Counting the levels of a sum of two powers

In the continuum in three dimensions, H = −∇² + V(r) (ħ = 1, mass ½), with V(r) = r² − 15/r^(3/2). For E = 17, 10 and 5, limit the number N(ℓ) of levels below E with angular momentum ℓ, and the total Σ(2ℓ + 1)N(ℓ).

Limits and their constants are rounded outwards to the digits shown (lower ones down, upper ones up), before being turned into whole counts; bounds on q may have an extra margin. The tables' limits and the percentages come from the printed numbers.

In t = ln r, N(ℓ) counts the levels of −d²/dt² − q below −λ², where λ = ℓ + ½ and q = r²(E − V). At E = 17, q = 15√r + 17r² − r⁴, which peaks at r ≈ 3.0 and vanishes at 4.32. As q ≤ 98 ≤ 10.5², only ℓ ≤ 9 can count (Hardy). Each nodal interval needs its own share of ∫q₊^p dt, where q₊ = max(q, 0) (Bargmann for p = 1, otherwise Glaser–Martin–Grosse–Thirring):
∫q₊ dt ≈ 133.91, times 1/2, gives N ≤ 66.96/λ
∫q₊² dt ≈ 7553.0, times 3/16, gives N ≤ 1417/λ³
∫q₊⁴ dt ≈ 4.7562×10⁷, times 945/8192, gives N ≤ 5487000/λ⁷
∫√q₊ dt ≈ 28.182, times 2/π, gives N ≤ 17.95, as V is monotonic (Calogero–Cohn)
Solvable wells in t, with y ∝ r^b, give both limits. Morse's c + A(2y − y²) has ⌈(√A − √(λ² − c))/|b| − ½⌉ levels. A negative count means none. Interval arithmetic proves:
(a) Aimed at ℓ = 0, y = (r/3)² allows q ≥ −0.06 + 97(2y − y²), so N ≥ ⌈4.424 − √(λ² + 0.06)/2⌉.
(b) Aimed at ℓ = 6, y = (r/3)² allows q ≤ 18.38 + 80(2y − y²), so N ≤ ⌈3.973 − √(λ² − 18.38)/2⌉ for λ² > 18.38.
(c) Aimed at ℓ = 0, y = (r/2.7)^(3/4) allows q ≤ 0.06 + 100(2y − y²), so N ≤ ⌈77/6 − 4√(λ² − 0.06)/3⌉.
The table has the three integral limits that depend on λ, which are to be rounded down, and the lettered ones, which are to be rounded up. Then come the range that all the limits prove, Calogero and Cohn's included, and the true N from a validated node count.
ℓ | p=1 | p=2 | p=4 | (a) | (b) | (c) | proved | N
0 | 133.92 | 11400 | 703000000 | 4.14 | none | 12.26 | 5–13 | 8
1 | 44.7 | 420 | 322000 | 3.66 | none | 10.87 | 4–11 | 6
2 | 26.8 | 90.7 | 8990 | 3.16 | none | 9.52 | 4–10 | 5
3 | 19.2 | 33.1 | 853 | 2.66 | none | 8.18 | 3–9 | 4
4 | 14.9 | 15.6 | 147 | 2.17 | 3.29 | 6.85 | 3–4 | 3
5 | 12.2 | 8.52 | 36.1 | 1.67 | 2.26 | 5.51 | 2–3 | 3
6 | 10.4 | 5.16 | 11.2 | 1.17 | 1.54 | 4.18 | 2 | 2
7 | 8.93 | 3.36 | 4.12 | 0.67 | 0.90 | 2.84 | 1 | 1
8 | 7.88 | 2.31 | 1.72 | 0.17 | 0.31 | 1.51 | 1 | 1
9 | 7.05 | 1.66 | 0.79 | −0.33 | −0.26 | 0.18 | 0 | 0
The total, 197, is bracketed by 5 + 12 + 20 + 21 + 27 + 22 + 26 + 15 + 17 = 165 and 13 + 33 + 50 + 63 + 36 + 33 + 26 + 15 + 17 = 286. For ℓ ≤ 9, Bargmann alone allows 1288, and all the integrals 613. Numerically, as λ rises from ½, N drops at λ ≈ 0.78, 1.37, 2.07, 2.95, 4.14, 5.60, 7.25 and 9.00. These have Σλ ≈ 33.16 and Σλ³ ≈ 1394, which are 50% and 98% of their Lieb–Thirring limits, 66.96 and 1417.

At E = 10, q = 15√r + 10r² − r⁴, which peaks at r ≈ 2.3 and vanishes at 3.51. As q ≤ 47.73 ≤ 7.5², only ℓ ≤ 6 can count. The integrals are about 79.860, 2104.9, 3023600 and 23.570, so N ≤ 39.93/λ, 394.7/λ³, 348800/λ⁷ and 15.01.
(a) Aimed at ℓ = 0, y = (r/2.4)² allows q ≥ −0.06 + 47(2y − y²), so N ≥ ⌈2.927 − √(λ² + 0.06)/2⌉.
(b) Aimed at ℓ = 4, y = (r/2.4)² allows q ≤ 15.35 + 33(2y − y²), so N ≤ ⌈2.373 − √(λ² − 15.35)/2⌉ for λ² > 15.35.
(c) Aimed at ℓ = 0, y = (r/2)^(3/4) allows q ≤ 0.15 + 49(2y − y²), so N ≤ ⌈53/6 − 4√(λ² − 0.15)/3⌉.
ℓ | p=1 | p=2 | p=4 | (a) | (b) | (c) | proved | N
0 | 79.9 | 3160 | 44700000 | 2.64 | none | 8.42 | 3–9 | 7
1 | 26.7 | 117 | 20500 | 2.16 | none | 6.91 | 3–7 | 5
2 | 15.98 | 25.3 | 572 | 1.67 | none | 5.55 | 2–6 | 3
3 | 11.5 | 9.21 | 54.3 | 1.17 | none | 4.20 | 2–5 | 2
4 | 8.88 | 4.34 | 9.34 | 0.67 | 1.27 | 2.86 | 1–2 | 2
5 | 7.26 | 2.38 | 2.30 | 0.17 | 0.45 | 1.52 | 1 | 1
6 | 6.15 | 1.44 | 0.72 | −0.33 | −0.22 | 0.19 | 0 | 0
The total, 80, is bracketed by 3 + 9 + 10 + 14 + 9 + 11 = 56 and 9 + 21 + 30 + 35 + 18 + 11 = 124.

At E = 5, q = 15√r + 5r² − r⁴, which peaks at r ≈ 1.8 and vanishes at 2.85. As q ≤ 25.83 ≤ 5.5², only ℓ ≤ 4 can count. The integrals are about 54.458, 784.76, 321070 and 20.571, so N ≤ 27.23/λ, 147.2/λ³, 37040/λ⁷ and 13.10.
(a) Aimed at ℓ = 3, y = (r/1.8)² allows q ≥ −0.18 + 26(2y − y²), so N ≥ ⌈2.049 − √(λ² + 0.18)/2⌉.
(b) Aimed at ℓ = 0, y = (r/1.9)² allows q ≥ −0.06 + 25(2y − y²), so N ≥ ⌈2.000 − √(λ² + 0.06)/2⌉.
(c) Aimed at ℓ = 3, y = (r/1.8)^(3/2) allows q ≤ 6.84 + 19(2y − y²), so N ≤ ⌈2.406 − 2√(λ² − 6.84)/3⌉ for λ² > 6.84.
(d) Aimed at ℓ = 0, y = (r/1.3)^(3/4) allows q ≤ 0.21 + 30(2y − y²), so N ≤ ⌈6.803 − 4√(λ² − 0.21)/3⌉.
ℓ | p=1 | p=2 | p=4 | (a) | (b) | (c) | (d) | proved | N
0 | 54.5 | 1180 | 4750000 | 1.72 | 1.72 | none | 6.54 | 2–7 | 6
1 | 18.2 | 43.7 | 2170 | 1.26 | 1.24 | none | 4.90 | 2–5 | 4
2 | 10.9 | 9.43 | 60.7 | 0.78 | 0.74 | none | 3.53 | 1–4 | 2
3 | 7.78 | 3.44 | 5.76 | 0.28 | 0.24 | 0.86 | 2.18 | 1 | 1
4 | 6.06 | 1.62 | 0.992 | −0.22 | −0.26 | −0.03 | 0.84 | 0 | 0
The total, 35, is bracketed by 2 + 6 + 5 + 7 = 20 and 7 + 15 + 20 + 7 = 49.